Two-sided bounds on the π ionization energies of hydantoin

Hydantoin, C₃H₄N₂O₂, has the SMILES O=C1CNC(=O)N1, whose order numbers its heavy atoms. Its heavy atoms are held planar, with these (x, y, z) in Å and their images under x → −x: O1 (0, 0.94, 2.23), C2 (0, 0.52, 1.10), C3 (0, −0.95, 0.65), N4 (0, −0.84, −0.80), C5 (0, 0.46, −1.24), O6 (0, 0.87, −2.38), N7 (0, 1.25, −0.07), H on C3 (−0.89, −1.46, 1.04). The other hydrogens lie on the outer bisectors, with N–H = 1.01 Å. π means odd in x. Ĥ is the Coulomb Hamiltonian of 10 π electrons (42 more are frozen) in 8 orbitals: π₁² π₂² π₃² π₄² π₅² of Hartree–Fock (RHF) in cc-pVDZ, and the 3 virtual π combinations closest to the STO-3G space. Its rounded integrals define a finite-basis problem, not the continuum one. Energies are in eV, with totals counted from E(RHF) = −374.636 Eh. The Fock levels are π₁ −18.83 (27% on C3), π₂ −16.03, π₃ −15.29 (37% on O1), π₄ −11.85 (45% on N7), π₅ −11.33 (60% on N4), π₆ 6.03 (42% on C2), π₇ 8.61 (42% on C5) and π₈ 16.82 (47% each on C3 and H). Percentages are uncertified weights of orbitals on atoms (all H together) and, below, of vectors in excitations i → a of the RHF determinant (only the largest are listed).

ψ is the lowest of 1176 ¹A′ states (in Cs). Bound the vertical ionization energies I₁ ≤ I₂ ≤ …, counted within each symmetry, to ²A″ states of C₃H₄N₂O₂⁺ in the same orbitals, with trial spaces of up to n + 1 holes and n particles (1h, 2h1p, …) and sharp floors under higher levels. Bounds are rounded outwards. Widths are taken from the printed bounds; other table entries, intermediate steps and diagnostics use unrounded values.

As exceptions, the intervals for I + ε and comparisons between bounds come from the printed numbers. In the tables, the Ritz value θ₁ is an upper bound, and so is rounded up.

A converged Temple bound fixes ψ's energy at −1.3527. Counted from there, Ritz values θ_j are upper bounds on I_j. Let W be the Gram matrix of their residuals, with W₁₁ = σ₁². Let β_m be level m + 1, rounded down after an untimed diagonalization and proved by a Cholesky factorization, so that I_(m+1) ≥ β_m. If θ_m < β_m, the eigenvalues of the m×m matrix θ_j δ_jk − W_jk/√((β_m − θ_j)(β_m − θ_k)) are lower bounds on I₁ to I_m (Lehmann; Temple for m = 1).

²A″ has 2352 states, beginning with 88% π₅ hole, 86% π₄ hole, 75% π₃ hole and 77% π₂ hole, and β₁ = 10.60, β₂ = 13.79 and β₃ = 14.85. The bare π₅ hole has θ = 11.329 + 1.353, and 31% of its variance is from 2h1p terms; its largest part is 6.7% π₃² π₅ → π₆². At 4h3p, θ₁ = 10.362, θ₂ = 10.643, W₁₁ = 2.271, W₂₂ = 2.132 and |W₁₂| = 0.1601. Temple gives I₁ ≥ 10.362 − 2.271/(10.60 − 10.362) ≈ 0.81. For m = 2 the diagonal is 10.362 − 2.271/3.428 = 9.70 and 10.643 − 2.132/3.147 = 9.97, and the coupling 0.1601/√(3.428×3.147) = 0.0487, so I₁ ≥ 9.69 and I₂ ≥ 9.97.
space | size | ms | θ₁ | σ₁ | I₁ ≥ (m = 1) | I₁ ≥ (m = 2) | I₁ ≥ (m = 3) | I₂ without β₁ | I₃ without β₂
1h | 5 | 11 | 12.69 | 7.36 | – | −81.59 | – | [−36.26, 13.21] | ≤ 16.64
2h1p | 80 | 9 | 11.76 | 6.49 | – | −10.73 | – | [−8.81, 11.98] | ≤ 15.09
3h2p | 470 | 20 | 10.44 | 2.33 | −23.28 | 8.66 | 4.53 | [9.18, 10.75] | [9.24, 14.01]
4h3p | 1280 | 190 | 10.37 | 1.51 | 0.81 | 9.69 | 9.81 | [10.12, 10.65] | [12.14, 13.83]
5h4p | 2027 | 650 | 10.326 | 0.279 | 10.042 | 10.303 | 10.308 | [10.587, 10.610] | [13.66, 13.80]
6h5p | 2312 | 1000 | 10.3250 | 0.139 | 10.2543 | 10.3192 | 10.3206 | [10.6042, 10.6086] | [13.780, 13.794]
At 3h2p, m = 2 is 19 times as tight as Temple.

The best bounds, including those from β, compare with Koopmans' theorem (ε is the Fock level, as rounded) as follows, for the distinct tabulated levels enclosed to within 2 eV:
state | largest part | I | width/I | Koopmans' −ε | I + ε
1 ²A″ | 88% π₅ hole | [10.3206, 10.3250] | 0.043% | 11.33 | [−1.0094, −1.0050]
2 ²A″ | 86% π₄ hole | [10.6042, 10.6086] | 0.041% | 11.85 | [−1.2458, −1.2414]
3 ²A″ | 75% π₃ hole | [13.79, 13.794] | 0.029% | 15.29 | [−1.500, −1.496]